Ground-state positivity for a compass model on a star with three arms

Each site has a spin ½ with Pauli matrices X, Y, Z, and a string is a product of these. Without a trial state, bound ⟨O⟩ from below in every ground state, for
  (a) H = X₁X₂ + Z₁Z₃ + Y₁Y₄
    O = −Y₁Y₄
  (b) H = −Z₁Z₂ − 2X₁X₃ − Y₁Y₄
    O = Y₁Y₄

Lower bounds are rounded down. Percentages come from the rounded numbers as printed.

(a) No operator A can lower a ground state's energy E₀, so ⟨A†[H, A]⟩ = ⟨A†(H − E₀)A⟩ ≥ 0. Write Re for the Hermitian part. A commutator with H has mean 0 in any eigenstate. Take
  A₁ = 7X₄ + 4iY₁Z₄
    [H, A₁] = −8Z₁X₂Z₄ + 8X₁Z₃Z₄ − 14iY₁Z₄ − 8X₄
    Re(A₁†[H, A₁]) = −112 − 32X₁X₂ − 32Z₁Z₃ − 130Y₁Y₄
  i[H, Z₁X₂Y₄]/2 = Y₁Y₄ − X₁X₂, whose mean is 0
  i[H, X₁Z₃Y₄]/2 = −Y₁Y₄ + Z₁Z₃, whose mean is 0
Let W = Re(A₁†[H, A₁]) − 32(i[H, Z₁X₂Y₄]/2) + 30(i[H, X₁Z₃Y₄]/2), and compare it with O term by term:
operator | coefficient in W | in 192·O
Y₁Y₄ | −130 − 32 + 30·(−1) = −192 | −192
X₁X₂ | −32 − 32·(−1) = 0 | 0
Z₁Z₃ | −32 + 30 = −2 | 0
1 | −112 | 0
So 192·O = W + 112 + 2Z₁Z₃. As ⟨W⟩ ≥ 0 and no string's mean exceeds 1 in size, ⟨O⟩ ≥ (112 − 2)/192 = 55/96 ≥ 0.5729.

Numerically (uncertified) the least mean is 0.577, of which the bound proves over 99%.

(b) Take
  A₁ = 5X₄ − 2iY₁Z₄
    [H, A₁] = 4X₁Z₂Z₄ − 8Z₁X₃Z₄ + 10iY₁Z₄ − 4X₄
    Re(A₁†[H, A₁]) = −40 + 8Z₁Z₂ + 16X₁X₃ + 58Y₁Y₄
  i[H, X₁Z₂Y₄]/2 = Y₁Y₄ − Z₁Z₂, whose mean is 0
  i[H, Z₁X₃Y₄]/2 = −2Y₁Y₄ + X₁X₃, whose mean is 0
Let W = Re(A₁†[H, A₁]) + 8(i[H, X₁Z₂Y₄]/2) − 15(i[H, Z₁X₃Y₄]/2):
operator | in W | in 96·O
Y₁Y₄ | 58 + 8 − 15·(−2) = 96 | 96
Z₁Z₂ | 8 + 8·(−1) = 0 | 0
X₁X₃ | 16 − 15 = 1 | 0
1 | −40 | 0
So 96·O = W + 40 − X₁X₃. Thus ⟨O⟩ ≥ (40 − 1)/96 = 13/32 ≥ 0.4062.

Numerically the least mean is 0.408, of which the bound proves over 99%.